Three-index conditions on a few orbitals: singlet HBBH with B1–B2 at 1.8 Å, (8e, 10o)

The model geometry, chosen for the singlet, is linear, with these bond lengths in Å: B1–B2 1.54; B1–H1, B2–H2 1.19. From there B1–B2 is set to 1.8 Å, the pieces moving rigidly. H is the Coulomb Hamiltonian of 8 electrons in the 10 natural orbitals of a ¹Ag CASSCF/cc-pVDZ solution, with 2 inner orbitals (1 ag, 1 b₁u) kept full. This finite model is defined by its integrals in double precision, and its lower bounds say nothing about the continuum.

Orbitals (D2h labels; main atomic weights):
1 (ag): σ(B–H); H 1s 50%, B 2s 31%
2 (b₁u): σ(B–H); H 1s 44%, B 2p 29%
3 (ag): σ(B1–B2); B 2p 56%, B 2s 43%
4 (b₃u), 5 (b₂u): π(B1–B2); B 2p 100%
6 (b₂g), 7 (b₃g): π*(B1–B2); B 2p 100%
8 (b₁u): σ*(B1–B2); B 2s 73%, H 1s 16%
9 (ag): σ*(B–H); H 1s 49%, B 2p 25%
10 (b₁u): σ*(B–B, B–H); B 2p 57%, H 1s 40%

The determinant Φ with occupations |2222000000⟩ lies at −50.3365 hartree. E is H's lowest singlet eigenvalue, in millihartree (mEh) from there, and −E will be called the correlation energy. On which orbitals must T1 and T2′ be imposed to mend the DQG lower bound?

Energy bounds are rounded outwards (lower ones down, upper ones up). The gaps and percentages that follow come from the printed numbers.

⟨H⟩ is linear in the one- and two-electron density matrices (the moments), so its minimum under conditions that every state obeys is a lower bound, here certified in interval arithmetic. The minimizing moments are called the optimum. With annihilators a, occupations n = a†a and their total N, ⟨B†B⟩ ≥ 0 for any linear combination B of monomials aa (D), a†a† (Q) or a†a (G). For aaa (T1) or a†aa (T2), the three-electron terms cancel in ⟨B†B + BB†⟩ ≥ 0. T2′ is ⟨B†B + CC†⟩ ≥ 0, where C is of type a†aa and B adds single annihilators to it. The moments are spin-invariant, and obey the sum rules ⟨X(N − 8)⟩ = ⟨XS_z⟩ = 0 for X = 1 or a†a.

Full CI (1,900 ¹Ag functions) gives a state Ψ with the leading weights |2222000000⟩ 0.450, |2220200000⟩ 0.450, |2220020000⟩ 0.022, |2220002000⟩ 0.022, |2211010100⟩ 0.0083, |2210101100⟩ 0.0083 and occupations 1.976, 1.975, 1.959, 0.945, 0.945, 0.063, 0.063, 0.042, 0.019, 0.014. With such a weight, Φ may lie well above the Hartree–Fock determinant, which would make relative gaps look smaller. Another singlet has practically the same energy, so an optimum may resemble a mixture of states more than Ψ. Ψ proves E ≤ −109.15 and is numerically exact, so a lower bound's gap to that is its own slack. DQG gives E ≥ −145.9 in 0.2 s, a gap of 36.75 mEh, or 34% of the correlation energy.

Restricted to k orbitals, T1 and T2′ are matrices with one row for each operator, or k(2k² − k + 1) spin-adapted rows. The DQG optimum, with (uncertified) occupations 1.956, 1.949, 1.930, 0.960, 0.960, 0.068, 0.068, 0.064, 0.029, 0.018, violates them by over 10⁻⁵ on 5 of the 45 pairs, 50 of the 120 triples and 167 of the 210 quadruples of orbitals. An eigenvalue is the least value of a condition's mean square over B with coefficients of norm 1. Each line below adds the conditions on one of the most violated sets to DQG, or on all sets of a size at once, as separate matrices.
orbitals | rows | lowest eigenvalue | E ≥ | DQG gap closed
{3,6} | 14 | −0.0073 | −145.9 | 0%
{3,7} | 14 | −0.0073 | −145.9 | 0%
{3,6,7} | 48 | −0.012 | −145.3 | 1.6%
{1,3,6} | 48 | −0.0092 | −145.7 | 0.5%
{1,3,7} | 48 | −0.0092 | −145.7 | 0.5%
{1,3,6,7} | 116 | −0.014 | −145.0 | 2.4%
{3,6,7,10} | 116 | −0.012 | −145.3 | 1.6%
{3,6,7,9} | 116 | −0.012 | −145.3 | 1.6%
{3,6,7,8} | 116 | −0.012 | −145.1 | 2.2%
all pairs | 630 | – | −145.6 | 0.8%
all triples | 5760 | – | −144.9 | 2.7%

Now grow the best of those quadruples, 1 [σ(B–H)], 3 [σ(B1–B2)] and 6, 7 [π*(B1–B2)], by adding each time the orbital that exposes the lowest eigenvalue. The DQG optimum violates T2′ on the set. Take B₁ = n₃↑a₇↑, B₂ = n₃↓a₇↑ and B₃ = a†₃↓a₇↓a₃↑ (braces are anticommutators).
rounded mean of | Ψ | DQG
{B₁†, B₁} = n₃↑n₇↑ + n₃↑(1−n₇↑) = n₃↑ | 0.9795 | 0.9647
{B₂†, B₂} = n₃↓n₇↑ + n₃↓(1−n₇↑) | 0.9795 | 0.9647
{B₃†, B₃} = n₃↑(1−n₃↓)n₇↓ + (1−n₃↑)n₃↓(1−n₇↓) | 0.0105 | 0.0030
{B₁†, B₂} = n₃↑n₃↓n₇↑ + n₃↑n₃↓(1−n₇↑) = n₃↑n₃↓ | 0.9674 | 0.9561
{B₁†, B₃} = −a†₃↓a₇↓a₃↑a†₃↑a†₇↑a₃↑ = a†₃↓a†₇↑a₇↓a₃↑ | 0.0017 | 0.0056
{B₂†, B₃} = −a†₃↓a†₇↑a₃↓a†₃↓a₇↓a₃↑ = −a†₃↓a†₇↑a₇↓a₃↑ | −0.0017 | −0.0056
For B = B₁ − B₂ − 2B₃, the last column gives ⟨B†B + BB†⟩ = 0.9647 + 0.9647 + 4×0.0030 − 2×0.9561 − 4×0.0056 − 4×0.0056 = −0.0156, against 0.0526 in Ψ. With 116 rows on {1,3,6,7} (0.2 s), E ≥ −145.0: 2.4% of the DQG gap is closed.

Adding orbital 2, 4, 5, 8, 9 or 10 would expose an eigenvalue of −0.013, −0.0030, −0.0030, −0.0033, −0.0018 or −0.00095, so 2 [σ(B–H)] is next. The previous optimum violates T2′ on the enlarged set. Take B₁ = a†₇↑a₂↑a₁↑, B₂ = a†₂↓a₇↓a₁↑ and B₃ = a†₃↓a₇↓a₂↑.
rounded mean of | Ψ | optimum
{B₁†, B₁} = n₁↑n₂↑(1−n₇↑) + (1−n₁↑)(1−n₂↑)n₇↑ = n₇↑ + n₁↑n₂↑ − n₁↑n₇↑ − n₂↑n₇↑ | 0.9474 | 0.9631
{B₂†, B₂} = n₁↑(1−n₂↓)n₇↓ + (1−n₁↑)n₂↓(1−n₇↓) | 0.0080 | 0.0081
{B₃†, B₃} = n₂↑(1−n₃↓)n₇↓ + (1−n₂↑)n₃↓(1−n₇↓) | 0.0123 | 0.0018
{B₁†, B₂} = [n₁↑ + (1−n₁↑)]a†₂↑a†₂↓a₇↓a₇↑ = a†₂↑a†₂↓a₇↓a₇↑ | −0.0224 | −0.0620
{B₁†, B₃} = −[n₂↑ + (1−n₂↑)]a†₁↑a†₃↓a₇↓a₇↑ = −a†₁↑a†₃↓a₇↓a₇↑ | 0.0146 | 0.0300
{B₂†, B₃} = −[n₇↓ + (1−n₇↓)]a†₁↑a†₃↓a₂↓a₂↑ = −a†₁↑a†₃↓a₂↓a₂↑ | 0.0002 | 0.0022
For B = B₁ + 7B₂ − 10B₃, the last column gives ⟨B†B + BB†⟩ = 0.9631 + 49×0.0081 + 100×0.0018 − 14×0.0620 − 20×0.0300 − 140×0.0022 = −0.2360, against 1.9358 in Ψ. With 230 rows on {1,2,3,6,7} (0.3 s), E ≥ −144.5: 3.8% of the DQG gap is closed.

Adding orbital 4, 5, 8, 9 or 10 would expose an eigenvalue of −0.0095, −0.0095, −0.0068, −0.0049 or −0.00094, so 4 [π(B1–B2)] is next. The previous optimum violates T1 on the enlarged set. Take B₁ = a₄↓a₄↑a₂↑, B₂ = a₆↓a₆↑a₂↑ and B₃ = a₇↓a₇↑a₂↑.
rounded mean of | Ψ | optimum
{B₁†, B₁} = n₂↑n₄↑n₄↓ + (1−n₂↑)(1−n₄↑)(1−n₄↓) = 1 − n₂↑ − n₄↑ − n₄↓ + n₂↑n₄↑ + n₂↑n₄↓ + n₄↑n₄↓ | 0.4654 | 0.2645
{B₂†, B₂} = n₂↑n₆↑n₆↓ + (1−n₂↑)(1−n₆↑)(1−n₆↓) | 0.0342 | 0.0148
{B₃†, B₃} = n₂↑n₇↑n₇↓ + (1−n₂↑)(1−n₇↑)(1−n₇↓) | 0.0342 | 0.0148
{B₁†, B₂} = [n₂↑ + (1−n₂↑)]a†₄↑a†₄↓a₆↓a₆↑ = a†₄↑a†₄↓a₆↓a₆↑ | −0.1033 | −0.0569
{B₁†, B₃} = [n₂↑ + (1−n₂↑)]a†₄↑a†₄↓a₇↓a₇↑ = a†₄↑a†₄↓a₇↓a₇↑ | 0.1030 | 0.0398
{B₂†, B₃} = [n₂↑ + (1−n₂↑)]a†₆↑a†₆↓a₇↓a₇↑ = a†₆↑a†₆↓a₇↓a₇↑ | −0.0217 | −0.0008
For B = B₁ + 3B₂ − 2B₃, the last column gives ⟨B†B + BB†⟩ = 0.2645 + 9×0.0148 + 4×0.0148 − 6×0.0569 − 4×0.0398 + 12×0.0008 = −0.0341, against 0.1386 in Ψ.
The previous optimum violates T2′ on the enlarged set. Take B₁ = a†₂↓a₄↑a₁↑, B₂ = a†₂↓a₄↑a₃↑ and B₃ = a†₁↓a₄↑a₂↑.
rounded mean of | Ψ | optimum
{B₁†, B₁} = n₁↑(1−n₂↓)n₄↑ + (1−n₁↑)n₂↓(1−n₄↑) = n₂↓ − n₁↑n₂↓ + n₁↑n₄↑ − n₂↓n₄↑ | 0.00782 | 0.00862
{B₂†, B₂} = (1−n₂↓)n₃↑n₄↑ + n₂↓(1−n₃↑)(1−n₄↑) | 0.01509 | 0.00647
{B₃†, B₃} = (1−n₁↓)n₂↑n₄↑ + n₁↓(1−n₂↑)(1−n₄↑) | 0.00683 | 0.00560
{B₁†, B₂} = [(1−n₂↓)n₄↑ − n₂↓(1−n₄↑)]a†₁↑a₃↑ = −(n₂↓ − n₄↑)a†₁↑a₃↑ | −0.00070 | −0.00363
{B₁†, B₃} = −[n₄↑ + (1−n₄↑)]a†₁↑a†₁↓a₂↓a₂↑ = −a†₁↑a†₁↓a₂↓a₂↑ | −0.00470 | −0.00601
{B₂†, B₃} = [n₄↑ + (1−n₄↑)]a†₁↓a†₃↑a₂↓a₂↑ = a†₁↓a†₃↑a₂↓a₂↑ | 0.00024 | −0.00064
For B = 2B₁ + B₂ + 2B₃, the last column gives ⟨B†B + BB†⟩ = 4×0.00862 + 0.00647 + 4×0.00560 − 4×0.00363 − 8×0.00601 − 4×0.00064 = −0.00181, against 0.03425 in Ψ. With 402 rows on {1,2,3,4,6,7} (0.4 s), E ≥ −144.0: 5.2% of the DQG gap is closed.

Adding orbital 5, 8, 9 or 10 would expose an eigenvalue of −0.021, −0.016, −0.0056 or −0.0020, so 5 [π(B1–B2)] is next. The previous optimum violates T1 on the enlarged set. Take B₁ = a₅↓a₄↑a₁↑, B₂ = a₇↑a₆↓a₁↑ and B₃ = a₇↓a₆↑a₁↑.
rounded mean of | Ψ | optimum
{B₁†, B₁} = n₁↑n₄↑n₅↓ + (1−n₁↑)(1−n₄↑)(1−n₅↓) = 1 − n₁↑ − n₄↑ − n₅↓ + n₁↑n₄↑ + n₁↑n₅↓ + n₄↑n₅↓ | 0.0031 | 0.1919
{B₂†, B₂} = n₁↑n₆↓n₇↑ + (1−n₁↑)(1−n₆↓)(1−n₇↑) | 0.0092 | 0.0110
{B₃†, B₃} = n₁↑n₆↑n₇↓ + (1−n₁↑)(1−n₆↑)(1−n₇↓) | 0.0092 | 0.0091
{B₁†, B₂} = [n₁↑ + (1−n₁↑)]a†₄↑a†₅↓a₇↑a₆↓ = a†₄↑a†₅↓a₇↑a₆↓ | 0.0000 | 0.0337
{B₁†, B₃} = [n₁↑ + (1−n₁↑)]a†₄↑a†₅↓a₇↓a₆↑ = a†₄↑a†₅↓a₇↓a₆↑ | 0.0003 | −0.0440
{B₂†, B₃} = [n₁↑ + (1−n₁↑)]a†₆↓a†₇↑a₇↓a₆↑ = a†₆↓a†₇↑a₇↓a₆↑ | 0.0000 | −0.0028
For B = B₁ − 2B₂ + 3B₃, the last column gives ⟨B†B + BB†⟩ = 0.1919 + 4×0.0110 + 9×0.0091 − 4×0.0337 − 6×0.0440 + 12×0.0028 = −0.0474, against 0.1245 in Ψ.
The previous optimum violates T2′ on the enlarged set. Take B₁ = a†₅↓a₇↑a₄↑, B₂ = a†₅↓a₆↑a₅↑, B₃ = a†₇↓a₅↑a₄↑ and B₄ = a†₇↓a₇↑a₆↑.
rounded mean of | Ψ | optimum
{B₁†, B₁} = n₄↑(1−n₅↓)n₇↑ + (1−n₄↑)n₅↓(1−n₇↑) = n₅↓ − n₄↑n₅↓ + n₄↑n₇↑ − n₅↓n₇↑ | 0.4668 | 0.2924
{B₂†, B₂} = n₅↑(1−n₅↓)n₆↑ + (1−n₅↑)n₅↓(1−n₆↑) | 0.0068 | 0.1820
{B₃†, B₃} = n₄↑n₅↑(1−n₇↓) + (1−n₄↑)(1−n₅↑)n₇↓ | 0.0260 | 0.0274
{B₄†, B₄} = n₆↑n₇↑(1−n₇↓) + (1−n₆↑)(1−n₇↑)n₇↓ | 0.0068 | 0.0086
{B₁†, B₂} = [(1−n₅↓) + n₅↓]a†₄↑a†₇↑a₆↑a₅↑ = a†₄↑a†₇↑a₆↑a₅↑ | 0.0010 | −0.0102
{B₁†, B₃} = −[n₄↑ + (1−n₄↑)]a†₇↑a†₇↓a₅↓a₅↑ = −a†₇↑a†₇↓a₅↓a₅↑ | 0.1033 | 0.0663
{B₁†, B₄} = [n₇↑ + (1−n₇↑)]a†₄↑a†₇↓a₆↑a₅↓ = a†₄↑a†₇↓a₆↑a₅↓ | 0.0009 | −0.0005
{B₂†, B₃} = [n₅↑ + (1−n₅↑)]a†₆↑a†₇↓a₅↓a₄↑ = a†₆↑a†₇↓a₅↓a₄↑ | 0.0003 | −0.0440
{B₂†, B₄} = −[n₆↑ + (1−n₆↑)]a†₅↑a†₇↓a₇↑a₅↓ = −a†₅↑a†₇↓a₇↑a₅↓ | 0.0034 | 0.0052
{B₃†, B₄} = [(1−n₇↓) + n₇↓]a†₄↑a†₅↑a₇↑a₆↑ = a†₄↑a†₅↑a₇↑a₆↑ | 0.0003 | −0.0103
For B = B₁ − B₂ − 4B₃ − 3B₄, the last column gives ⟨B†B + BB†⟩ = 0.2924 + 0.1820 + 16×0.0274 + 9×0.0086 + 2×0.0102 − 8×0.0663 + 6×0.0005 − 8×0.0440 + 6×0.0052 − 24×0.0103 = −0.0848, against 0.1470 in Ψ. With 644 rows on {1,2,3,4,5,6,7} (0.5 s), E ≥ −138.7: 20% of the DQG gap is closed.

Adding orbital 8, 9 or 10 would expose an eigenvalue of −0.033, −0.010 or −0.0037, so 8 [σ*(B1–B2)] is next. With 968 rows on {1,2,3,4,5,6,7,8} (1.2 s), E ≥ −127.33: 51% of the DQG gap is closed.

Adding orbital 9 or 10 would expose an eigenvalue of −0.012 or −0.0071, so 9 [σ*(B–H)] is next. With 1,386 rows on {1,2,3,4,5,6,7,8,9} (1.9 s), E ≥ −121.21: 67% of the DQG gap is closed.

Orbital 10 [σ*(B–B, B–H)] comes last. With 1,910 rows on {1,2,3,4,5,6,7,8,9,10} (3.5 s), E ≥ −111.46: 94% of the DQG gap is closed, and 2.31 mEh (2.1% of the correlation energy) is left.

Leaving one orbital out loses part of the full gain, from DQG to T1 and T2′ on all orbitals:
orbital | occupation in Ψ | E ≥ | share of the full gain lost
1 [σ(B–H)] | 1.976 | −131.4 | 58%
2 [σ(B–H)] | 1.975 | −130.4 | 55%
3 [σ(B1–B2)] | 1.959 | −133.4 | 64%
4 [π(B1–B2)] | 0.945 | −127.47 | 46%
5 [π(B1–B2)] | 0.945 | −127.47 | 46%
6 [π*(B1–B2)] | 0.063 | −127.88 | 48%
7 [π*(B1–B2)] | 0.063 | −127.88 | 48%
8 [σ*(B1–B2)] | 0.042 | −133.2 | 63%
9 [σ*(B–H)] | 0.019 | −122.42 | 32%
10 [σ*(B–B, B–H)] | 0.014 | −121.21 | 28%

So 8 of the 10 orbitals, with 51% of the rows, bring 54% of what all 10 gain.